Deep tunnelling of CD₃ in acetyl bromide

The CD₃ group of acetyl bromide (SMILES CC(=O)Br) turns about its C–C bond. In cm⁻¹, on 2π-periodic functions,

H = −2.74 d²/dφ² + V, V = 438(1 − cos 3φ)/2 − 2(1 − cos 6φ)/2.

V was fitted to MP2/def2-TZVPP energies along a relaxed scan, and F = 2.74 comes from the reduced moment of inertia; the rounded numbers define H.

The ground state, of energy E₀, has period 2π/3. The lowest level whose state gains a phase exp(2πi/3) over that angle lies higher by δ. Bound δ without subtracting two energies. All claims are about this model, not about experiment.

Bounds on E₀, δ and the integrals M and R are rounded outwards (lower ones down, upper ones up), but the tabulated q± and ψ± to the nearest. Ratios, percentages and bounds on δ come from the printed numbers.

Put θ = 3φ, let ψ be the ground state, and write M = ∫ψ² dθ and R = ∫ψ⁻² dθ over one period. Write the other state as fψ, with f(θ + 2π) = exp(2πi/3)f(θ). Then δ = min 24.66∫ψ²|f′|²/∫ψ²|f|². Over any period f changes by √3|f|, so by Cauchy–Schwarz 3|f|² ≤ R∫ψ²|f′|², and δ ≥ 73.98/(MR). Since 4·2 < 438, V rises all the way from θ = 0 to π, and ψ falls. Now try f = 1 + (exp(2πi/3) − 1)t, with t(θ) = R⁻¹∫₀^θ ψ⁻². It has |f|² = 1 − 3t(1 − t), and ψ²t ≤ θ/R up to π, so ∫ψ²|f|² ≥ M − 3π²/R and δ ≤ 73.98/(MR − 3π²).

A rough E₀ is enough. With c = cos θ, exp(1.96c) has local energy 122.2661 − 170.6664c + 96.73386c² ≥ 46.9, which is Barta's lower bound. The state cos^8(θ/2) has ⟨c⟩ = 8/9 and energy 24.66·8²/60 + 438/18 − 2·17/(9·10) ≈ 26.30 + 24.33 − 0.38. So 46.9 ≤ E₀ ≤ 50.3.

Start at the barrier top with ψ = 1, ψ′ = 0, and follow ψ″ = qψ, q = (V − E₀)/24.66, into the well. By Sturm's comparison a larger q makes ψ larger. On 8 steps of 22.5°, use q₊ = (max V − 46.9)/24.66 or q₋ = (min V − 50.3)/24.66, with values of ψ± at each step's end:

θ | V | q₋ | q₊ | ψ₋ | ψ₊
180° to 157.5° | 438.0 to 421.0 | 15.03 | 15.86 | 2.40 | 2.49
157.5° to 135° | 421.0 to 372.9 | 13.08 | 15.17 | 9.82 | 11.2
135° to 112.5° | 372.9 to 301.1 | 10.17 | 13.22 | 36.4 | 48.0
112.5° to 90° | 301.1 to 217.0 | 6.760 | 10.31 | 112 | 180
90° to 67.5° | 217.0 to 133.5 | 3.373 | 6.898 | 270 | 557
67.5° to 45° | 133.5 to 63.1 | 0.5208 | 3.511 | 496 | 1360
45° to 22.5° | 63.1 to 16.4 | −1.376 | 0.6587 | 678 | 2530
22.5° to 0° | 16.4 to 0.0 | −2.040 | −1.238 | held | 3540

The first entries are cosh(3.877π/8) and cosh(3.982π/8). ψ₋ is held constant from the step on which it would turn down, since the true ψ keeps rising. Integrating exactly, M ≤ 2∫ψ₊² ≤ 1.14×10⁷ and R ≤ 2∫ψ₋⁻² ≤ 0.518, which already proves δ ≥ 1.25×10⁻⁵ cm⁻¹. The table refines the steps, and its starred rows use 49.975 ≤ E₀ ≤ 49.976, from 11 plane waves and a Schur complement.

steps | M | R | δ | upper/lower | time
8 | [793000, 1.14×10⁷] | [0.502, 0.518] | [1.25×10⁻⁵, 0.000186] | 15 | 3 ms
20 | [1810000, 5680000] | [0.5035, 0.5092] | [2.55×10⁻⁵, 8.12×10⁻⁵] | 3.2 | 3 ms
100 | [2730000, 3850000] | [0.5042, 0.5072] | [3.78×10⁻⁵, 5.38×10⁻⁵] | 1.42 | 9 ms
500 | [2960000, 3550000] | [0.5044, 0.5069] | [4.11×10⁻⁵, 4.96×10⁻⁵] | 1.21 | 40 ms
2500 | [3010000, 3500000] | [0.5045, 0.5069] | [4.16×10⁻⁵, 4.88×10⁻⁵] | 1.17 | 200 ms
2500* | [3054000, 3080000] | [0.506563, 0.506589] | [4.741×10⁻⁵, 4.783×10⁻⁵] | 1.0089 | 200 ms
20000* | [3065200, 3068500] | [0.5065741, 0.5065778] | [4.7592×10⁻⁵, 4.7646×10⁻⁵] | 1.0011 | 1.4 s

At 2500 steps the rough E₀ accounts for 94% of ln(upper/lower). In the end E₀ is known to 0.001 cm⁻¹ and δ to 5.4×10⁻⁸, or 0.11% of itself; subtraction would need both levels to 10 digits (uncertified, it gives 4.7619×10⁻⁵). Half a tunnelling period of the CD₃ group in acetyl bromide is about 3.5×10⁻⁷ s. Mathieu's deep-well formula 147.96·√(2/π)·s^(3/4)·exp(−4√s), with s = 438/24.66 ≈ 17.7616 and the term −2(1 − cos 6φ)/2 ignored, gives 4.87×10⁻⁵, or 1.02 times the lower bound.

Gaps and ratios use the printed bounds unless stated. Intermediate decimals and uncertified values are each rounded from full precision. The final bounds are the row with 20000 steps, and the worked staircase is the first row.